Seven quantum particles joined as a network of 14 bonds: bounds from springs

Seven distinguishable particles of mass 1 move in the three-dimensional continuum at zero total momentum. They are bonded along 16, 17, 24, 25, 26, 27, 34, 35, 36, 37, 45, 47, 56, 67, and H = Σpᵢ²/2mᵢ + Σ_bonds v(r), with ħ = 1. Bound the ground-state energy E for v = ln r and v = r⁴.

Bounds are rounded outwards (lower ones down, upper ones up), and the constants in their formulas in the safe direction. Percentages come from the printed numbers.

If the kinetic energy is at least Σap², with each p conjugate to its bond, then E is at least the sum of the lowest levels e(a) of ap² + v. The naive split divides each particle's 1/2m equally among its bonds. Any springs kr²/2 on the bonds give a split that wastes nothing: if their ground state has ⟨r²⟩ = (3/2)D on a bond, then a = kD²/2 and p = Σₗ⟨rₗ·r⟩pₗ/⟨r²⟩ (optimized Hall–Post). In the tables D, a and e are rounded down in turn, and sums count each bond of a row. For k = 1 the normal modes' z = ω² solve (z − 4)(z² − 11z + 29)(z³ − 13z² + 51z − 56) = 0, and are 1.84, 4, 4.38, 4.77, 6.39, 6.62, so Σω = ΣD ≈ 12.73.
bonds | naive a | D | a
16, 17 | 1/4 + 1/10 = 7/20 | 1.04134 | 0.54219
24, 25, 34, 35 | 1/8 + 1/8 = 1/4 | 0.90762 | 0.41188
26, 27, 36, 37 | 1/8 + 1/10 = 9/40 | 0.88000 | 0.38720
45 | 1/8 + 1/8 = 1/4 | 0.90622 | 0.41061
47, 56 | 1/8 + 1/10 = 9/40 | 0.88373 | 0.39048
67 | 1/10 + 1/10 = 1/5 | 0.82663 | 0.34165

For v = ln r, scaling gives e(a) ≥ 1.04433 + (ln a)/2. The best springs obey k ∝ 1/D, solved by iteration (0.06 s) and rounded.
bond | naive e | e at k = 1 | tuned k | D | a | e
16 (×2) | 0.5194 | 0.73826 | 0.72 | 1.19429 | 0.51347 | 0.71104
24 (×4) | 0.3511 | 0.60081 | 0.91 | 0.94682 | 0.40789 | 0.59595
26 (×4) | 0.2985 | 0.56992 | 0.94 | 0.91373 | 0.39240 | 0.57659
45 | 0.3511 | 0.59927 | 0.91 | 0.94745 | 0.40843 | 0.59661
47 (×2) | 0.2985 | 0.57414 | 0.94 | 0.91878 | 0.39675 | 0.58210
67 | 0.2396 | 0.50734 | 1 | 0.86073 | 0.37042 | 0.54777
Summing over bonds gives E ≥ 4.8249 (naive), 8.41433 (k = 1) and 8.42082 (tuned k). Parabolas α + 0.6 kr²/2 that touch v lie above it, so envelope theory gives Σα + (3/2)Σω ≤ −2.6743 + 18.0782 × √0.6, and E ≤ 11.3291. A Gaussian with variances sD has ⟨H⟩ ≤ 4.5196/s + 7 ln s + 4.8087, so E ≤ 8.7463 at s = 0.646. Write it as exp(−ρ²/4s). Any function of this hyperradius ρ sees at most −1.0044∇² + 14 ln ρ − 15.027 in 18 dimensions, the operator that reproduces those terms, so E ≤ 8.6829.
Thus 8.42082 ≤ E ≤ 8.6829. Relative to ⟨T⟩ = 7, the three splits fall short by 55%, 3.8% and 3.7%, and the envelope misses by 38%. Tuning the springs closes 2% of the gap left at k = 1.

For v = r⁴, scaling gives e(a) ≥ 3.79967 a^(2/3). The best springs obey k ∝ D, solved by iteration (0.07 s) and rounded.
bond | naive e | e at k = 1 | tuned k | D | a | e
16 (×2) | 1.887 | 2.52646 | 1 | 1.05609 | 0.55766 | 2.57429
24 (×4) | 1.507 | 2.10342 | 0.91 | 0.95619 | 0.41600 | 2.11742
26 (×4) | 1.405 | 2.01853 | 0.88 | 0.93339 | 0.38333 | 2.00506
45 | 1.507 | 2.09909 | 0.9 | 0.95405 | 0.40959 | 2.09561
47 (×2) | 1.405 | 2.02991 | 0.89 | 0.93455 | 0.38865 | 2.02357
67 | 1.299 | 1.85694 | 0.83 | 0.87865 | 0.32039 | 1.77909
Summing over bonds gives E ≥ 21.038 (naive), 29.55657 (k = 1) and 29.56034 (tuned k). Parabolas α + 3.42 kr²/2 that touch v lie below it, so envelope theory gives Σα + (3/2)Σω ≥ −8.402 + 18.194 × √3.42, and E ≥ 25.244. A Gaussian with variances sD has ⟨H⟩ ≤ 4.5487/s + 192.03 s², so E ≤ 29.933 at s = 0.228. Functions of its hyperradius see at most −1.0109∇² + 0.53342 ρ⁴ in 18 dimensions, so E ≤ 29.836.
Thus 29.56034 ≤ E ≤ 29.836. Relative to the best upper bound, the three splits fall short by 29%, 0.94% and 0.92%, and the envelope misses by 15%. Tuning the springs closes 1% of the gap left at k = 1.